A waveguide of width 3 with three bulges

x | 0 | 2 | 5 | 7 | 13 | 17 | 19 | 21 | 27 | 29 | 30 | 33
ceiling | 3 | 6 | 3 | 5 | 7 | 5 | 4 | 5 | 2 | 1 | −1 | −1
floor | 0 | 1 | 1 | 1 | 1 | 0 | −1 | 0 | −2 | −4 | −5 | −4

Two hard walls run straight between these heights, and level beyond them. Bound the eigenvalues λₙ of −∇² below the continuum.

Bounds are rounded outwards (lower ones down, upper ones up), and all levels with the potential V are rounded down. Gaps and percentages come from the printed numbers.

The continuum's edge is π²/9 = 1.096623. A cross-section of width w costs at least V = π²/w², so the lowest level of −f″ + Vf is a lower bound. Trial states f(x) times the local transverse ground state instead see W = V + (π²(a² + ab + b²)/3 + (a − b)²/4)/w², where a and b are the floor's and ceiling's slopes. So every level of −f″ + Wf is an upper bound (Born–Huang).

x | w | a, b | Ww²
0 to 2 | 3 to 5 | 1/2, 3/2 | 25π²/12 + 1/4 = 20.81
2 to 5 | 5 to 2 | 0, −1 | 4π²/3 + 1/4 = 13.41
5 to 7 | 2 to 4 | 0, 1 | 4π²/3 + 1/4 = 13.41
7 to 13 | 4 to 6 | 0, 1/3 | 28π²/27 + 1/36 = 10.26
13 to 17 | 6 to 5 | −1/4, −1/2 | 55π²/48 + 1/64 = 11.32
17 to 19 | 5 | −1/2, −1/2 | 5π²/4 = 12.34
19 to 21 | 5 | 1/2, 1/2 | 5π²/4 = 12.34
21 to 27 | 5 to 4 | −1/3, −1/2 | 127π²/108 + 1/144 = 11.61
27 to 29 | 4 to 5 | −1, −1/2 | 19π²/12 + 1/16 = 15.69
29 to 30 | 5 to 4 | −1, −2 | 10π²/3 + 1/4 = 33.15
30 to 33 | 4 to 3 | 1/3, 0 | 28π²/27 + 1/36 = 10.26

At the energy edge − κ², the solution that decays on the left starts with f′/f = κ. By Sturm, a level lies lower exactly if f has a node or ends with f′/f < −κ. In unit steps, integrate with each step's least V at κ = 0.86, and with its largest W at κ = 0.81. The integration carries unrounded values.

to x | w there | least V | f′/f | largest W | f′/f
1 | 4 | 0.617 | 0.613 | 2.312 | 1.323
2 | 5 | 0.395 | 0.405 | 1.301 | 0.980
3 | 4 | 0.395 | 0.316 | 0.838 | 0.713
4 | 3 | 0.617 | 0.430 | 1.490 | 0.978
5 | 2 | 1.097 | 0.763 | 3.352 | 1.676
6 | 3 | 1.097 | 0.842 | 3.352 | 1.705
7 | 4 | 0.617 | 0.609 | 1.490 | 1.092
8 | 13/3 | 0.526 | 0.487 | 0.641 | 0.633
9 | 14/3 | 0.453 | 0.394 | 0.547 | 0.456
10 | 5 | 0.395 | 0.311 | 0.471 | 0.335
11 | 16/3 | 0.347 | 0.229 | 0.411 | 0.228
12 | 17/3 | 0.307 | 0.145 | 0.361 | 0.118
13 | 6 | 0.274 | 0.052 | 0.320 | −0.007
14 | 23/4 | 0.274 | −0.032 | 0.343 | −0.109
15 | 11/2 | 0.299 | −0.094 | 0.374 | −0.199
16 | 21/4 | 0.326 | −0.139 | 0.411 | −0.286
17 | 5 | 0.358 | −0.160 | 0.453 | −0.383
18 | 5 | 0.395 | −0.145 | 0.493 | −0.532
19 | 5 | 0.395 | −0.126 | 0.493 | −1.004
20 | 5 | 0.395 | −0.102 | 0.493 | −71.8
21 | 5 | 0.395 | −0.071 | 0.493 | node
22 | 29/6 | 0.395 | −0.037 | 0.497 | –
23 | 14/3 | 0.422 | 0.028 | 0.533 | –
24 | 9/2 | 0.453 | 0.118 | 0.573 | –
25 | 13/3 | 0.487 | 0.219 | 0.618 | –
26 | 25/6 | 0.526 | 0.313 | 0.669 | –
27 | 4 | 0.568 | 0.395 | 0.726 | –
28 | 9/2 | 0.487 | 0.377 | 0.981 | –
29 | 5 | 0.395 | 0.302 | 0.775 | –
30 | 4 | 0.395 | 0.261 | 2.072 | –
31 | 11/3 | 0.617 | 0.404 | 0.763 | –
32 | 10/3 | 0.734 | 0.544 | 0.924 | –
33 | 3 | 0.888 | 0.681 | 1.140 | –

The first ends above −0.86 with no node, so no level is below 0.3570. The second has a node, so λ₁ ≤ 0.4406. These and finer steps give these levels, where with V only the first is a bound:

step | levels with V | with W
1 | 0.3603, 0.4657, 0.5487, 0.6184, 0.6900, 0.7464, 0.8819, 1.0197 | 0.4342, 0.5669, 0.6858, 0.8302, 0.9900
1/4 | 0.3708, 0.4755, 0.5725, 0.6472, 0.7632, 0.7864, 0.9136, 1.0593 | 0.4190, 0.5563, 0.6659, 0.8067, 0.9537, 1.0733
1/32 | 0.3740, 0.4784, 0.5793, 0.6562, 0.7738, 0.8144, 0.9229, 1.0696 | 0.4149, 0.5534, 0.6603, 0.7999, 0.9427, 1.0590

Cutting off a lead 1.5 widths down with a Robin wall of coefficient κ leaves a tail that costs at least its threshold minus κ². So λₙ is at least the smaller of that and the cut region's n-th level, which finite elements bound by Lehmann–Goerisch. The same functions, with tails that decay at the rate κ, give upper bounds. Binding is the edge minus the upper bound.

n | κ | lower | upper | binding/edge | gap/binding
1 | 0.8323 | 0.403753 | 0.403754 | 63.2% | 0.00014%
2 | 0.7599 | 0.518924 | 0.518928 | 52.7% | 0.00069%
3 | 0.6732 | 0.643311 | 0.643312 | 41.3% | 0.00022%
4 | 0.5752 | 0.765681 | 0.765684 | 30.2% | 0.00091%
5 | 0.4496 | 0.894419 | 0.894426 | 18.4% | 0.0035%
6 | 0.3293 | 0.988097 | 0.988105 | 9.90% | 0.0074%
7 | 0.2448 | 1.03661 | 1.03664 | 5.47% | 0.050%
8 | 0.1121 | 1.08404 | 1.08405 | 1.15% | 0.080%

Neumann cuts at x = 0 and 33 leave level 9 at or above 1.257, so exactly eight levels lie below the edge. Of the binding energies of the first eight, in steps of 1/32, V gives 104%, 107%, 114%, 133%, 160%, 260%, 290% and 215%, and W gives 98%, 94%, 96%, 90%, 76%, 35%, nothing and nothing.